From DQ towards DQG, one inequality at a time: ArO⁺, (7e, 5o)

The bond length is set to 1.72 Å. H is the Coulomb Hamiltonian of 7 electrons in the 5 natural orbitals of a ²B₁ CASSCF/cc-pVDZ solution, with 9 inner orbitals (6 a₁, 1 b₁, 2 b₂) kept full. This finite model is defined by its integrals in double precision, and its lower bounds say nothing about the continuum.

Orbitals (C2v labels; main atomic weights):
1 (b₁): Ar 3pπ
2 (b₂): π*; O 2p 88%, Ar 3p 12%
3 (a₁): σ; Ar 3p 56%, O 2p 38%
4 (b₁): O 2pπ
5 (a₁): σ*; O 2p 58%, Ar 3p 35%

The determinant Φ with occupations |22210⟩ and unpaired spins up lies at −601.0463 hartree. E is H's lowest doublet eigenvalue, in millihartree (mEh) from there, and −E will be called the correlation energy. Starting from the DQ lower bound, how much does each short violated inequality of type G buy?

Energy bounds are rounded outwards (lower ones down, upper ones up). The gaps and percentages that follow come from the printed numbers.

⟨H⟩ is linear in the one- and two-electron density matrices (the moments), so its minimum under conditions that every state obeys is a lower bound, here certified in interval arithmetic. The minimizing moments are called the optimum. With annihilators a, occupations n = a†a and their total N, ⟨B†B⟩ ≥ 0 for any linear combination B of monomials aa (D), a†a† (Q) or a†a (G). With S_z = S = 1/2, the sum rules are ⟨X(N↑ − 4)⟩ = ⟨X(N↓ − 3)⟩ = ⟨XS₊⟩ = 0 for X = 1 or a†a.

Full CI (12 ²B₁ functions) gives a state Ψ with the leading weights |22210⟩ 0.948, |22012⟩ 0.038, |22111⟩ 0.0055, |12121⟩ 0.0044, |20212⟩ 0.0029, |12022⟩ 0.00086 and occupations 1.994, 1.994, 1.912, 1.005, 0.094. Ψ proves E ≤ −47.3733 and is numerically exact, so a lower bound's gap to that is its own slack. DQ gives E ≥ −80.5, a gap of 70% of the correlation energy, and DQG gives E ≥ −47.5526 (0.38%, in 0.06 s). Each step below finds a few monomials that expose a violation in the last optimum, imposes the condition on all their combinations (a small block of its matrix), and minimizes again. Progress is given as a share of the way from DQ to DQG. Moments are uncertified, and those of the DQ optimum include the occupations 1.881, 1.989, 1.870, 1.122, 0.138.

Step 1. The optimum violates G on orbitals 1 [Ar 3pπ], 3 [σ], 4 [O 2pπ] and 5 [σ*]. Take B₁ = a†₅↑a₃↑, B₂ = a†₄↓a₁↓ and B₃ = a†₃↓a₅↓.
rounded mean of | Ψ | DQ
B₁†B₁ = n₃↑(1−n₅↑) = n₃↑ − n₃↑n₅↑ | 0.950 | 0.928
B₂†B₂ = n₁↓(1−n₄↓) = n₁↓ − n₁↓n₄↓ | 0.991 | 0.875
B₃†B₃ = (1−n₃↓)n₅↓ = n₅↓ − n₃↓n₅↓ | 0.042 | 0.066
B₁†B₂ = a†₃↑a₅↑a†₄↓a₁↓ = −a†₃↑a†₄↓a₅↑a₁↓ | −0.009 | −0.014
B₁†B₃ = a†₃↑a₅↑a†₃↓a₅↓ = a†₃↑a†₃↓a₅↓a₅↑ | −0.190 | −0.248
B₂†B₃ = a†₁↓a₄↓a†₃↓a₅↓ = a†₁↓a†₃↓a₅↓a₄↓ | 0.040 | 0.233
For B = B₁ − B₂ + 3B₃, the last column gives ⟨B†B⟩ = 0.928 + 0.875 + 9×0.066 + 2×0.014 − 6×0.248 − 6×0.233 = −0.461, against 0.957 in Ψ. Then E ≥ −68.1, up by 12.4, and 38% of the way.

Step 2. The optimum violates G on orbitals 1 [Ar 3pπ], 3 [σ], 4 [O 2pπ] and 5 [σ*]. Take B₁ = a†₅↓a₃↓, B₂ = a†₄↓a₁↓ and B₃ = a†₃↑a₅↑.
rounded mean of | Ψ | after step 1
B₁†B₁ = n₃↓(1−n₅↓) = n₃↓ − n₃↓n₅↓ | 0.951 | 0.931
B₂†B₂ = n₁↓(1−n₄↓) = n₁↓ − n₁↓n₄↓ | 0.991 | 0.898
B₃†B₃ = (1−n₃↑)n₅↑ = n₅↑ − n₃↑n₅↑ | 0.043 | 0.055
B₁†B₂ = a†₃↓a₅↓a†₄↓a₁↓ = −a†₃↓a†₄↓a₅↓a₁↓ | −0.010 | 0.027
B₁†B₃ = a†₃↓a₅↓a†₃↑a₅↑ = a†₃↑a†₃↓a₅↓a₅↑ | −0.190 | −0.220
B₂†B₃ = a†₁↓a₄↓a†₃↑a₅↑ = a†₁↓a†₃↑a₅↑a₄↓ | 0.050 | 0.211
For B = B₁ − B₂ + 3B₃, the last column gives ⟨B†B⟩ = 0.931 + 0.898 + 9×0.055 − 2×0.027 − 6×0.220 − 6×0.211 = −0.316, against 0.909 in Ψ. Then E ≥ −60.7, up by 7.4, and 60% of the way.

Step 3. The optimum violates G on orbitals 1 [Ar 3pπ], 3 [σ], 4 [O 2pπ] and 5 [σ*]. Take B₁ = a†₅↑a₃↑, B₂ = a†₁↓a₄↓ and B₃ = a†₃↓a₅↓.
rounded mean of | Ψ | after step 2
B₁†B₁ = n₃↑(1−n₅↑) = n₃↑ − n₃↑n₅↑ | 0.950 | 0.915
B₂†B₂ = (1−n₁↓)n₄↓ = n₄↓ − n₁↓n₄↓ | 0.005 | 0.080
B₃†B₃ = (1−n₃↓)n₅↓ = n₅↓ − n₃↓n₅↓ | 0.042 | 0.057
B₁†B₂ = a†₃↑a₅↑a†₁↓a₄↓ = a†₁↓a†₃↑a₅↑a₄↓ | 0.050 | 0.120
B₁†B₃ = a†₃↑a₅↑a†₃↓a₅↓ = a†₃↑a†₃↓a₅↓a₅↑ | −0.190 | −0.192
B₂†B₃ = a†₄↓a₁↓a†₃↓a₅↓ = −a†₃↓a†₄↓a₅↓a₁↓ | −0.010 | 0.024
For B = B₁ − 2B₂ + 3B₃, the last column gives ⟨B†B⟩ = 0.915 + 4×0.080 + 9×0.057 − 4×0.120 − 6×0.192 − 12×0.024 = −0.172, against 0.128 in Ψ. Then E ≥ −60.5, up by 0.2, and 61% of the way.

Step 4. The optimum violates G on orbitals 3 [σ], 4 [O 2pπ] and 5 [σ*]. Take B₁ = a†₄↑a₃↓ and B₂ = a†₄↑a₅↓.
rounded mean of | Ψ | after step 3
B₁†B₁ = n₃↓(1−n₄↑) = n₃↓ − n₃↓n₄↑ | 0.000 | 0.005
B₂†B₂ = (1−n₄↑)n₅↓ = n₅↓ − n₄↑n₅↓ | 0.000 | −0.002
B₁†B₂ = (1 − n₄↑)a†₃↓a₅↓ | 0.000 | 0.013
The last column's −0.002 for B₂ is already impossible, and the cross term makes it worse. For B = B₁ − B₂, ⟨B†B⟩ = 0.005 − 0.002 − 2×0.013 = −0.023, against 0.000 in Ψ. Then E ≥ −60.3, up by 0.2, and 61% of the way.

Step 5. The optimum violates G on orbitals 3 [σ], 4 [O 2pπ] and 5 [σ*]. Take B₁ = a†₅↑a₃↑, B₂ = n₄↓ and B₃ = a†₃↓a₅↓.
rounded mean of | Ψ | after step 4
B₁†B₁ = n₃↑(1−n₅↑) = n₃↑ − n₃↑n₅↑ | 0.950 | 0.917
B₂†B₂ = n₄↓ | 0.009 | 0.126
B₃†B₃ = (1−n₃↓)n₅↓ = n₅↓ − n₃↓n₅↓ | 0.042 | 0.057
B₁†B₂ = n₄↓a†₃↑a₅↑ | −0.002 | −0.049
B₁†B₃ = a†₃↑a₅↑a†₃↓a₅↓ = a†₃↑a†₃↓a₅↓a₅↑ | −0.190 | −0.190
B₂†B₃ = n₄↓a†₃↓a₅↓ | −0.002 | −0.060
For B = B₁ + 2B₂ + 4B₃, the last column gives ⟨B†B⟩ = 0.917 + 4×0.126 + 16×0.057 − 4×0.049 − 8×0.190 − 16×0.060 = −0.343, against 0.098 in Ψ. Then E ≥ −59.6, up by 0.7, and 63% of the way.

Step 6. The optimum violates G on orbitals 2 [π*] and 5 [σ*]. Take B₁ = a†₅↑a₂↑ and B₂ = a†₂↓a₅↓.
rounded mean of | Ψ | after step 5
B₁†B₁ = n₂↑(1−n₅↑) = n₂↑ − n₂↑n₅↑ | 0.950 | 0.913
B₂†B₂ = (1−n₂↓)n₅↓ = n₅↓ − n₂↓n₅↓ | 0.003 | 0.002
B₁†B₂ = a†₂↑a₅↑a†₂↓a₅↓ = a†₂↑a†₂↓a₅↓a₅↑ | −0.052 | −0.107
In the last column the cross term's size exceeds the Cauchy–Schwarz limit √(0.913×0.002) = 0.043. For B = B₁ + 6B₂, ⟨B†B⟩ = 0.913 + 36×0.002 − 12×0.107 = −0.299, against 0.434 in Ψ. Then E ≥ −59.5, up by 0.1, and 64% of the way.

Step 7. The optimum violates G on orbitals 3 [σ], 4 [O 2pπ] and 5 [σ*]. Take B₁ = a†₅↑a₄↓ and B₂ = a†₃↑a₄↓.
rounded mean of | Ψ | after step 6
B₁†B₁ = n₄↓(1−n₅↑) = n₄↓ − n₄↓n₅↑ | 0.002 | 0.034
B₂†B₂ = (1−n₃↑)n₄↓ = n₄↓ − n₃↑n₄↓ | 0.003 | 0.014
B₁†B₂ = −n₄↓a†₃↑a₅↑ | 0.002 | 0.030
In the last column the cross term's size exceeds the Cauchy–Schwarz limit √(0.034×0.014) = 0.022. For B = B₁ − B₂, ⟨B†B⟩ = 0.034 + 0.014 − 2×0.030 = −0.012, against 0.001 in Ψ. Then E ≥ −59.2, up by 0.3, and 65% of the way.

Step 8. The optimum violates G on orbital 2 [π*]. For B = a†₂↑a₂↓, B†B = (1−n₂↑)n₂↓ = n₂↓ − n₂↑n₂↓ has the rounded mean 0.000 in Ψ, but −0.005 in that optimum. Then E ≥ −58.9, up by 0.3, and 66% of the way.

Step 9. The optimum violates G on orbitals 2 [π*] and 5 [σ*]. Take B₁ = a†₅↑a₂↓ and B₂ = a†₂↑a₅↓.
rounded mean of | Ψ | after step 8
B₁†B₁ = n₂↓(1−n₅↑) = n₂↓ − n₂↓n₅↑ | 0.950 | 0.914
B₂†B₂ = (1−n₂↑)n₅↓ = n₅↓ − n₂↑n₅↓ | 0.003 | 0.005
B₁†B₂ = a†₂↓a₅↑a†₂↑a₅↓ = −a†₂↑a†₂↓a₅↓a₅↑ | 0.052 | 0.089
In the last column the cross term's size exceeds the Cauchy–Schwarz limit √(0.914×0.005) = 0.068. For B = B₁ − 8B₂, ⟨B†B⟩ = 0.914 + 64×0.005 − 16×0.089 = −0.190, against 0.310 in Ψ. Then E ≥ −58.8, up by 0.1, and 66% of the way.

Step 10. The optimum violates G on orbitals 3 [σ], 4 [O 2pπ] and 5 [σ*]. Take B₁ = a†₃↑a₄↑, B₂ = a†₃↓a₄↓ and B₃ = a†₅↓a₄↓.
rounded mean of | Ψ | after step 9
B₁†B₁ = (1−n₃↑)n₄↑ = n₄↑ − n₃↑n₄↑ | 0.043 | 0.052
B₂†B₂ = (1−n₃↓)n₄↓ = n₄↓ − n₃↓n₄↓ | 0.006 | 0.037
B₃†B₃ = n₄↓(1−n₅↓) = n₄↓ − n₄↓n₅↓ | 0.006 | 0.035
B₁†B₂ = a†₄↑a₃↑a†₃↓a₄↓ = −a†₃↓a†₄↑a₄↓a₃↑ | 0.002 | 0.018
B₁†B₃ = a†₄↑a₃↑a†₅↓a₄↓ = a†₄↑a†₅↓a₄↓a₃↑ | −0.012 | −0.022
B₂†B₃ = −n₄↓a†₅↓a₃↓ | 0.002 | 0.034
For B = B₁ − B₂ + B₃, the last column gives ⟨B†B⟩ = 0.052 + 0.037 + 0.035 − 2×0.018 − 2×0.022 − 2×0.034 = −0.024, against 0.023 in Ψ. Then E ≥ −58.6, up by 0.2, and 66% of the way.

Some later steps, taken in the same way:
step | type | the block's lowest eigenvalue | E ≥ | of the way | gap over −E
15 | G | −0.0031 | −58.2 | 68% | 23%
20 | G | −0.00098 | −57.7 | 69% | 22%
30 | G | −0.00017 | −57.6 | 70% | 22%
40 | G | −0.000015 | −57.6 | 70% | 22%

At step 10, withdrawing the block of step 1, 2, 3, 4, 5, 6, 7, 8, 9 or 10 would cost 6.0, 6.0, 0.4, 0.3, 0.4, 0.1, 0.1, 0.1, 0.2 or 0.2 mEh. After step 40, the whole matrix still has an eigenvalue of −0.064 in G.